Weighted clusters for a Kitaev–Heisenberg–Γ-type model on a three-coordinated hexagonal net, K = (−1, −1, −1), J = 0.3, Γ = −0.3

Spins 1/2 with Pauli matrices σ = (X, Y, Z) sit on an infinite three-coordinated hexagonal net. Its 3D cell has twelve sites (A1 to A12), and A7(0,0,1) is A7 shifted by (0,0,1) cells. Each cell's 18 bonds form three symmetry classes:
class 1, K₁ = −1: x-bonds A1–A2, A3–A7(0,0,1), A4–A12(0,0,−1), A5–A6, A8–A10, A9–A11 (making dimers)
class 2, K₂ = −1: y-bonds A1–A4, A2–A3, A5–A9(1,1,1), A6–A8, A7–A12, A10–A11(1,1,−1) (making dimers)
class 3, K₃ = −1: z-bonds A1–A8(−1,0,0), A2–A10(−1,0,1), A3–A5, A4–A9, A6–A7, A11–A12 (making dimers)
H = Σ K σᵞᵢσᵞⱼ + J Σ σᵢ·σⱼ + Γ Σ (σᵅᵢσᵝⱼ + σᵝᵢσᵅⱼ) counts each bond once, with J = 0.3 and Γ = −0.3. Here γ is the bond's own axis, and α and β are the other two. Bound the ground-state energy per site, e.

Bounds are rounded outwards (lower ones down, upper ones up). Gaps and percentages come from the printed numbers.

Let k₁, k₂, k₃ be the means of ⟨σᵞσᵞ⟩ over each class, c₁, c₂, c₃ those of ⟨σ·σ⟩ over each class and g₁, g₂, g₃ those of ⟨σᵅσᵝ + σᵝσᵅ⟩ over each class. Then e = −0.5 k₁ − 0.5 k₂ − 0.5 k₃ + 0.15 c₁ + 0.15 c₂ + 0.15 c₃ − 0.15 g₁ − 0.15 g₂ − 0.15 g₃. One bond is diagonal in Bell states, with levels 0.1, 1.3, −0.1, −1.3. Term by term, e ≥ −(3/2) × 1.3 = −1.9500.

Any state bounds e from above. These repeat a unit along the given cell vectors, perhaps with commuting or disjoint gates on top, so that interval arithmetic can evaluate them on the infinite lattice.
optimized unit | repeated by | e ≤
24 unentangled spins | (1,0,0) (0,1,0) (0,0,2) | −0.7821
24 spins with 36 commuting gates exp(−iθSᶻSᶻ), one a bond, in local axes | (1,0,0) (0,1,0) (0,0,2) | −0.9550
one 16-site and one 8-site cluster | (1,0,0) (0,1,0) (0,0,2) | −0.9155
one 16-site and one 8-site cluster joined by three 4-site and three 3-site gates | (1,0,0) (0,1,0) (0,0,2) | −0.9715

For Anderson's cluster bound, spread one cell's total couplings, −6 for k₁, −6 for k₂, −6 for k₃, 1.8 for c₁, 1.8 for c₂, 1.8 for c₃, −1.8 for g₁, −1.8 for g₂ and −1.8 for g₃, over the matching terms in a cluster, to make an operator W. Averaged over its symmetry copies, ⟨W⟩ = 12e in the ground state, so e ≥ λ/12 for its lowest eigenvalue λ. The weights can be tuned, and other terms added with weights that cancel over equivalent places, since neither changes that average. These are four of 28 clusters tried with tuned weights, each the best trade-off of bound and simplicity in its size range, except III, picked as a weaker contrast:
I, a class-1 bond with its four neighbours: A1, A2, A8(−1,0,0), A10(−1,0,1), A3, A4
II, A1 with its three neighbours and four further sites: A1, A8(−1,0,0), A2, A4, A10(−1,0,0), A10(−1,0,1), A6(−1,0,0), A3
III, a class-2 bond with its four neighbours and two further sites: A1, A4, A9, A8(−1,0,0), A2, A12(0,0,−1), A6(−1,0,0), A5(−1,−1,−1)
IV, a class-1 bond with its four neighbours and four further sites: A1, A2, A8(−1,0,0), A10(−1,0,1), A3, A4, A10(−1,0,0), A8(−1,0,1), A6(−1,0,0), A11(0,1,0)

The table has certified lower bounds on e, with the number of free weights in brackets. The gap is from a row's best bound to the best trial state's energy, relative to that energy's magnitude, 0.9715.
cluster | sites | bonds by class | equal weights | tuned weights | added pair terms | gap | seconds
I | 6 | 1+2+2 | −1.1394 | none free | −1.1315 (6) | 16% | 0.1
II | 8 | 2+3+2 | −1.1437 | −1.1068 (12) | −1.0828 (137) | 11% | 28
III | 8 | 2+3+2 | −1.2597 | −1.1214 (3) | −1.1051 (29) | 14% | 2
IV | 10 | 3+4+2 | −1.1135 | −1.0918 (6) | not run | 12% | 2
On II, tuned weights close 21% of the gap from −1.1437 and added pair terms 14%.

Number the sites of IV from 1 to 10. Each row's terms share its weight evenly.
for | terms | equal weight | mean in a ground state of that W | tuned weight
k₁ | 1–2 | −2 | 0.374 | −4.4
k₁ | 3–7, 4–8 | −4 | 0.621 | −1.6
k₂ | 1–6, 2–5 | −3 | 0.620 | −4.1
k₂ | 3–9, 4–10 | −3 | 0.488 | −1.9
k₃ | 1–3, 2–4 | −6 | 0.531 | −6
c₁ | 1–2 | 0.6 | 0.195 | 1.4
c₁ | 3–7, 4–8 | 1.2 | 0.420 | 0.4
c₂ | 1–6, 2–5 | 0.9 | 0.433 | 1.3
c₂ | 3–9, 4–10 | 0.9 | 0.245 | 0.5
c₃ | 1–3, 2–4 | 1.8 | 0.349 | 1.8
g₁ | 1–2 | −0.6 | 0.707 | −1.2
g₁ | 3–7, 4–8 | −1.2 | 1.153 | −0.6
g₂ | 1–6, 2–5 | −0.9 | 1.148 | −1.2
g₂ | 3–9, 4–10 | −0.9 | 0.867 | −0.6
g₃ | 1–3, 2–4 | −1.8 | 1.032 | −1.8
Equal weights let k₁ be 0.374 on 1–2 but 0.621 on the equivalent 3–7. Tuning gives these two terms the weights −4.4 and −0.80, and both means become 0.519 in a mixture of the tuned W's lowest states. With these rounded weights, interval Cholesky factorization proves W ≥ −13.1009, so e ≥ −1.0918.

The best lower bound is the table's entry for II with added pair terms, whose certificate isn't printed. So −1.0828 ≤ e ≤ −0.9715, which is 0.1894 to 0.3007 below the unentangled state's −0.7821. Diagonalizing 12 sites with periods (1,0,0) (0,1,0) (0,0,1) gives an uncertified −0.9651, which the upper bound rules out for the infinite lattice.
uncertified mean | optimum of cluster II | best trial state | difference × coefficient in e
k₁ | 0.5080 | 0.4500 | 0.0290
k₂ | 0.5487 | 0.5144 | 0.0172
k₃ | 0.5080 | 0.4188 | 0.0446
c₁ | 0.3273 | 0.2703 | −0.0086
c₂ | 0.3748 | 0.3372 | −0.0056
c₃ | 0.3273 | 0.2039 | −0.0185
g₁ | 0.9757 | 0.9803 | −0.0007
g₂ | 1.0803 | 0.8879 | 0.0289
g₃ | 0.9758 | 0.8094 | 0.0250
The last column adds up to 0.1113, which is cluster II's gap.

Retuning cluster II, without added terms, at other values of Γ gives these bounds, beside some of its uncertified means:
Γ | e ≥ | g₁ | g₂ | g₃
−0.9 | −2.0425 | 1.05 | 1.09 | 1.05
−0.7 | −1.7259 | 1.04 | 1.07 | 1.04
−0.5 | −1.4128 | 1.03 | 1.05 | 1.03
−0.1 | −0.8183 | 0.95 | 0.78 | 0.95
0.1 | −0.7903 | −0.72 | −0.86 | −0.72
0.5 | −1.3860 | −0.99 | −1.14 | −0.99
Used as a trial state at another Γ, the original ground state has energy e + (0.5 g₁ + 0.5 g₂ + 0.5 g₃)(Γ + 0.3), which can't be below that row's bound. Since e ≤ −0.9715, Γ = −0.1 gives 0.5 g₁ + 0.5 g₂ + 0.5 g₃ ≥ (−0.8183 + 0.9715)/0.2 ≥ 0.766 and Γ = −0.9 gives 0.5 g₁ + 0.5 g₂ + 0.5 g₃ ≤ (−2.0425 + 0.9715)/(−0.6) ≤ 1.785.